Lower bounds from smaller clusters, for a biexciton with hole masses 20 and 1 and electron mass 1

Four point charges move in continuous three-dimensional space, with H = Σ pᵢ²/2mᵢ + Σᵢ<ⱼ qᵢqⱼ/rᵢⱼ and ħ = 1. Particles 1 to 4 have charges +1, +1, −1, −1 and masses 20, 1, 1, 1. E is the bottom of the spectrum, at zero total momentum, with identical particles symmetric in space. Labels such as 13 name groups of particles. Bound E by splitting H.

Bounds are rounded outwards (lower ones down, upper ones up). Gaps, and percentages of them, come from the printed numbers.

If H is split into pieces, E is at least the sum of their ground energies. An attraction −g/r with kinetic energy νk²/2, where the momentum k is conjugate to the separation, has the ground energy −g²/(2ν). An isolated pair has ν = 1/mᵢ + 1/mⱼ:
attracting pairs | g | ν | energy alone
13, 14 | 1 | 1.05 | −10/21
23, 24 | 1 | 2 | −0.25

Drop the repulsions (12, 34) and divide each particle's kinetic energy equally among its attractions. Rounded down, the pairs get ν₁₃ = ν₁₄ = 0.525; ν₂₃ = ν₂₄ = 1, so E ≥ −½[2 × 1/0.525 + 2 × 1/1] ≥ −2.9048. Better, particle 1 gives 0.5 to 13 and 0.5 to 14; 2 gives 0.5 to 23 and 0.5 to 24; 3 gives 0.74 to 13 and 0.26 to 23; 4 gives 0.74 to 14 and 0.26 to 24. Then ν₁₃ = ν₁₄ = 0.765; ν₂₃ = ν₂₄ = 0.76, and E ≥ −½[2 × 1/0.765 + 2 × 1/0.76] ≥ −2.6230.

At zero total momentum p₁ can be eliminated, and any combination Σcₙpₙ with cⱼ − cᵢ = 1 (and c₁ = 0) is conjugate to the separation of i and j. A semidefinite program picks
k₁₃ = 0.27p₂ + p₃ + 0.08p₄, ν₁₃ = 0.858
k₁₄ = 0.27p₂ + 0.08p₃ + p₄, ν₁₄ = 0.858
k₂₃ = −0.62p₂ + 0.38p₃ − 0.1p₄, ν₂₃ = 1.187
k₂₄ = −0.62p₂ − 0.1p₃ + 0.38p₄, ν₂₄ = 1.187
To three decimals, Σνk² is 1.038p₂² + 1.047p₃² + 1.047p₄² + 0.088p₂·p₃ + 0.088p₂·p₄ + 0.094p₃·p₄, and twice the kinetic energy is 1.05p₂² + 1.05p₃² + 1.05p₄² + 0.1p₂·p₃ + 0.1p₂·p₄ + 0.1p₃·p₄. Unrounded, the latter minus the former is positive semidefinite. So E ≥ −½[2 × 1/0.858 + 2 × 1/1.187] ≥ −2.0080.

A triple can also keep part of a repulsion. Each takes a positive part of the kinetic form, which fixes its three ν (rounded here, with their shares of the isolated values; the rest of each is spent in triples that lack that pair). Its energy is at least inf (hφ)/φ for its Hamiltonian h and any φ > 0 (Barta). Here log φ is a polynomial of 255 terms in compactified distances, and Bernstein expansions verify the infimum. With optimized shares:
134: potential −0.62/r₁₃ − 0.62/r₁₄ + 0.67/r₃₄, with ν₁₃ = 0.5579 (53%), ν₁₄ = 0.5579 (53%), ν₃₄ = 0.7440 (37%). Its pair 13 alone would have −0.3445, and the triple is above −0.34847.
234: potential −0.36/r₂₃ − 0.36/r₂₄ + 0.33/r₃₄, with ν₂₃ = 0.6826 (34%), ν₂₄ = 0.6826 (34%), ν₃₄ = 0.0168 (0.84%). Its pair 23 alone would have −0.09493, and the triple is above −0.11803.
123 (and likewise 124): potential −0.38/r₁₃ − 0.64/r₂₃ + 0.5/r₁₂, with ν₁₃ = 0.4711 (45%), ν₂₃ = 1.0174 (51%), ν₁₂ = 0.1495 (14%). Its pair 23 alone would have −0.2013, and the triple is above −0.20312.
So E ≥ −0.34847 − 0.11803 − 2 × 0.20312 ≥ −0.8728.

Alternatively, keep all six forces. At each distance R of its nuclei, a hydrogen molecule's electrons lie above the clamped curve W(R), which includes 1/R and is bounded below separately. Let −ε(s) be the resulting lower bound on the nuclear motion sk²/2 + W, so that ε(0) = 1.1746. Let 3 and 4 play the molecule's electrons, with an inverse mass of at least a = 1, and keep only the relative motion of 1 and 2, whose inverse masses, rounded down, add up to ν = 1.05. Scaling gives s = ν/a ≥ 1, and E ≥ −ε/a = −1.0118/1 ≥ −1.0118. Better, give a share θ of the whole potential to this molecule, with a = 0.999, and the rest to a second, of opposite charges, in which 1 and 2 play the electrons, with inverse mass b = 0.05. What is left lets the nuclei vibrate with s = (1.05 − 2b)/a ≥ 0.95 and (2 − 2a)/b ≥ 0.04. So E ≥ −1.0118θ²/a − 1.1181(1 − θ)²/b, whose maximum, near θ = 0.957, is at least −0.9690. The value ε = 1.0118 isn't set by the well, but is all that is proved about W beyond R = 170.

From above, 200 correlated Gaussians give E ≤ −0.7610, in ball arithmetic. Relative to that energy:
pieces | E ≥ | gap | seconds
pairs, equal shares | −2.9048 | 282% | –
pairs, tuned shares | −2.6230 | 245% | –
pairs, mixed momenta | −2.0080 | 164% | 0.02
triples | −0.8728 | 15% | 68
one hydrogen molecule | −1.0118 | 33% | –
two hydrogen molecules | −0.9690 | 27% | –
Thus −0.8728 ≤ E ≤ −0.7610, from the row for triples. Triples close 91% of the gap that pairs leave.

The rest is uncertified. The triples' own trial energies add up to −0.8648, so up to about 7.2% of their gap comes from bounding them, and the rest from the splitting. With the repulsions dropped, the best triples would give about −1.93. In the Gaussian state the repulsion is 0.334 (12) and 0.352 (34), or 55% of the pairs' gap of 1.2470. Each triple's mean in that state exceeds its bound. The last column is the loss, relative to |E|, of the best splitting without that triple and its copies.
triple | mean | excess, over all copies | loss without it
134 | −0.31825 | 0.03022 | 28%
234 | −0.08617 | 0.03186 | 14%
123 (×2) | −0.17831 | 0.04962 | 63%

The relaxations' optimal ⟨1/r⟩, beside the Gaussian state's:
pairs | coupling | pairs' optimum | triples' optimum | Gaussians
12 | +1 | dropped | 0.30 | 0.334
13, 14 | −1 | 1.17 | 0.70 | 0.691
23, 24 | −1 | 0.842 | 0.45 | 0.413
34 | +1 | dropped | 0.26 | 0.352